A particle in a wavy disc with the harmonics 5 and 6

A hard wall follows (ρ cos t, ρ sin t), with ρ = 1 + 0.05 cos 5t − 0.05 cos 6t. Bound the lowest eigenvalue λ of the continuum −∇² inside.

Bounds, including those on the sums u and v, are rounded outwards (lower ones down, upper ones up). Percentages come from the printed bounds.

The area is 1.0025π, so Faber–Krahn gives λ ≥ 5.768. In polar coordinates, these two sums solve −∇²ψ = k²ψ exactly, for k = 2.4 and 2.48:

u = J₀(2.4r) + 3.8 J₅(2.4r) cos 5θ − 18 J₆(2.4r) cos 6θ
v = J₀(2.48r) + 0.06 J₁(2.48r) cos θ + 0.06 J₄(2.48r) cos 4θ + 2.9 J₅(2.48r) cos 5θ − 15 J₆(2.48r) cos 6θ

Along the part of the wall that symmetry doesn't repeat, with each term rounded to three decimals and left out if that gives zero:

t | r | u on the wall | v on the wall
0° | 1.000 | 0.003 + 0.062 − 0.061 = 0.004 | −0.038 + 0.030 + 0.004 + 0.055 − 0.061 = −0.010
15° | 1.013 | −0.014 + 0.017 = 0.003 | −0.054 + 0.029 + 0.002 + 0.015 = −0.008
30° | 1.007 | −0.006 − 0.055 + 0.063 = 0.002 | −0.047 + 0.026 − 0.002 − 0.049 + 0.063 = −0.009
45° | 0.965 | 0.047 − 0.037 = 0.010 | 0.007 + 0.022 − 0.004 − 0.033 = −0.008
60° | 0.975 | 0.034 + 0.028 − 0.053 = 0.009 | −0.007 + 0.015 − 0.002 + 0.024 − 0.053 = −0.023
75° | 1.048 | −0.056 + 0.074 = 0.018 | −0.097 + 0.007 + 0.003 + 0.065 = −0.022
90° | 1.050 | −0.058 + 0.079 = 0.021 | −0.099 + 0.005 + 0.079 = −0.015
105° | 0.952 | 0.064 − 0.048 = 0.016 | 0.023 − 0.008 + 0.002 − 0.042 = −0.025
120° | 0.925 | 0.099 − 0.022 − 0.039 = 0.038 | 0.059 − 0.016 − 0.002 − 0.019 − 0.039 = −0.017
135° | 1.035 | −0.041 + 0.051 = 0.010 | −0.081 − 0.020 − 0.005 + 0.045 = −0.061
150° | 1.093 | −0.108 + 0.080 + 0.099 = 0.071 | −0.147 − 0.023 − 0.003 + 0.070 + 0.099 = −0.004
165° | 0.987 | 0.019 − 0.015 = 0.004 | −0.022 − 0.030 + 0.002 − 0.013 = −0.063
180° | 0.900 | 0.133 − 0.038 − 0.034 = 0.061 | 0.093 − 0.033 + 0.003 − 0.034 − 0.034 = −0.005

A fine grid with a bound on the second derivative proves u ≥ 0.0013 and v ≤ −0.0010 on the whole wall. As v(0) = 1, a nodal domain of v lies inside, so λ ≤ 2.48² = 6.1504. If u were negative somewhere inside, that nodal domain would have the level 2.4², and so by Faber–Krahn an area of at least 1.004π. The area 1.0025π is too small. So u is positive, and by Barta λ ≥ 2.4² = 5.76, which falls short of the first bound. Linear programs for the coefficients, which must leave a margin for the gaps in the grid, give:

highest order | lower | upper | gap/upper | time
0 | 4.81 | 7.14 | 33% | 0.1 s
1 | 5.05 | 6.65 | 24% | 0.3 s
2 | 5.11 | 6.63 | 23% | 0.3 s
4 | 5.11 | 6.57 | 22% | 0.4 s
7 | 5.78 | 6.10 | 5.2% | 0.5 s
11 | 5.84 | 6.04 | 3.3% | 0.9 s
17 | 5.911 | 5.968 | 0.96% | 1.1 s

The best lower bound, 5.911, beats Faber–Krahn by 2.5%.